Temple and Schur bounds for Ni₃Fe as a cubane

Site 1 is Fe³⁺ (s = 5/2); sites 2, 3, 4 are Ni²⁺ (s = 1). H = Σ J Sᵢ·Sⱼ over 6 bonds (model values, cm⁻¹):
J = 20 on 1–3, 1–4
J = 18 on 1–2
J = −9 on 2–3
J = −8 on 2–4, 3–4
Bound E(S), the lowest energy of total spin S, and find the ground state's spin.

Bounds are rounded outwards (lower ones down, upper ones up), and the squared elements w and the terms of Schur's sum are rounded up. Errors and differences come from the printed numbers.

With S(…) summing spins, H is H₀ = −9 S₂·S₃ − 8 S(2,3)·S₄ + 20 S₁·S(2,3,4) plus V = −2 S₁·S₂. If S(2,3) and S(2,3,4) have spins a and b, H₀ has Kambe's levels ε = −0.5 a(a+1) − 14 b(b+1) + 10 S(S+1) − 61.5. Also −2 S₁·S₂ ≥ −2×(5/2)×1 = −5.

By Weyl, a sector's nth level is at least its nth ε − 5; ρ is this bound for n = 2. Its first Kambe state has ⟨H⟩ = η ≥ E, where each bond of V adds J × projection factors × the dot product of the groups it joins. V's squared elements w to other states follow from 6j symbols, and only nonzero ones are listed. Temple gives E ≥ η − Σw/(ρ − η) if η < ρ. The Schur complement gives E ≥ L if L < ρ and Σ w/(ε − 5 − L) ≤ η − L.

S = 1/2, 3 multiplets: (a, b) = (2, 3) at ε = −225, (2, 2) at −141, (1, 2) at −139.
  η = −225 − 2×(1/3)×(−10) = −655/3, between −218.3333334 and −218.3333333, and ρ = −146.
  To (2, 2) at −141: w = 2²×7/72 < 0.388889
  To (1, 2) at −139: w = 2²×7/24 < 1.16667
  Temple: E ≥ −218.3333334 − 1.555559/72.3333333 ≥ −218.3549.
  Schur: L = −218.3544 works, as 0.388889/72.3544 + 1.16667/74.3544 ≤ 0.0053748 + 0.0156907 = 0.0210655 ≤ 0.0210666.

S = 3/2, 6 multiplets: (a, b) = (2, 3) at ε = −195, (2, 2) at −111, (1, 2) at −109, (2, 1) at −55, …
  η = −195 − 2×(1/3)×(−17/2) = −568/3, between −189.333334 and −189.333333, and ρ = −116.
  To (2, 2) at −111: w = 2²×16/45 < 1.4223
  To (1, 2) at −109: w = 2²×16/15 < 4.2667
  Temple: E ≥ −189.333334 − 5.689/73.333333 ≥ −189.4110.
  Schur: L = −189.4093 works, as 1.4223/73.4093 + 4.2667/75.4093 ≤ 0.019375 + 0.056581 = 0.075956 ≤ 0.075966.

Diagonalization certifies −218.35250 ≤ E(1/2) ≤ −218.35249. Errors from that upper end, relative to η − E ≈ −218.3333333 + 218.35249 = 0.0191567, with Schur and Ritz keeping the lowest Kambe states exactly:
  Weyl: ≥ −230 (60801%)
  Temple: ≥ −218.3549 (13%)
  1 state: ≥ −218.3544 (10%), ≤ −218.3333333 (100%)
  2 states: ≥ −218.3542 (8.9%), ≤ −218.3380 (76%)
Second-order perturbation theory, −218.3333333 − 0.388889/84 − 1.16667/86 ≈ −218.35153, is too high by 5.0% of η − E.

For other spins Weyl gives E(5/2) ≥ −150 from (2, 3), E(7/2) ≥ −80 from (2, 3), E(9/2) ≥ 10 from (2, 3), and no less for the rest. So S = 1/2 is lowest, by between −189.4093 + 218.35249 = 28.94319 and −189.333333 + 218.3525 = 29.019167 cm⁻¹.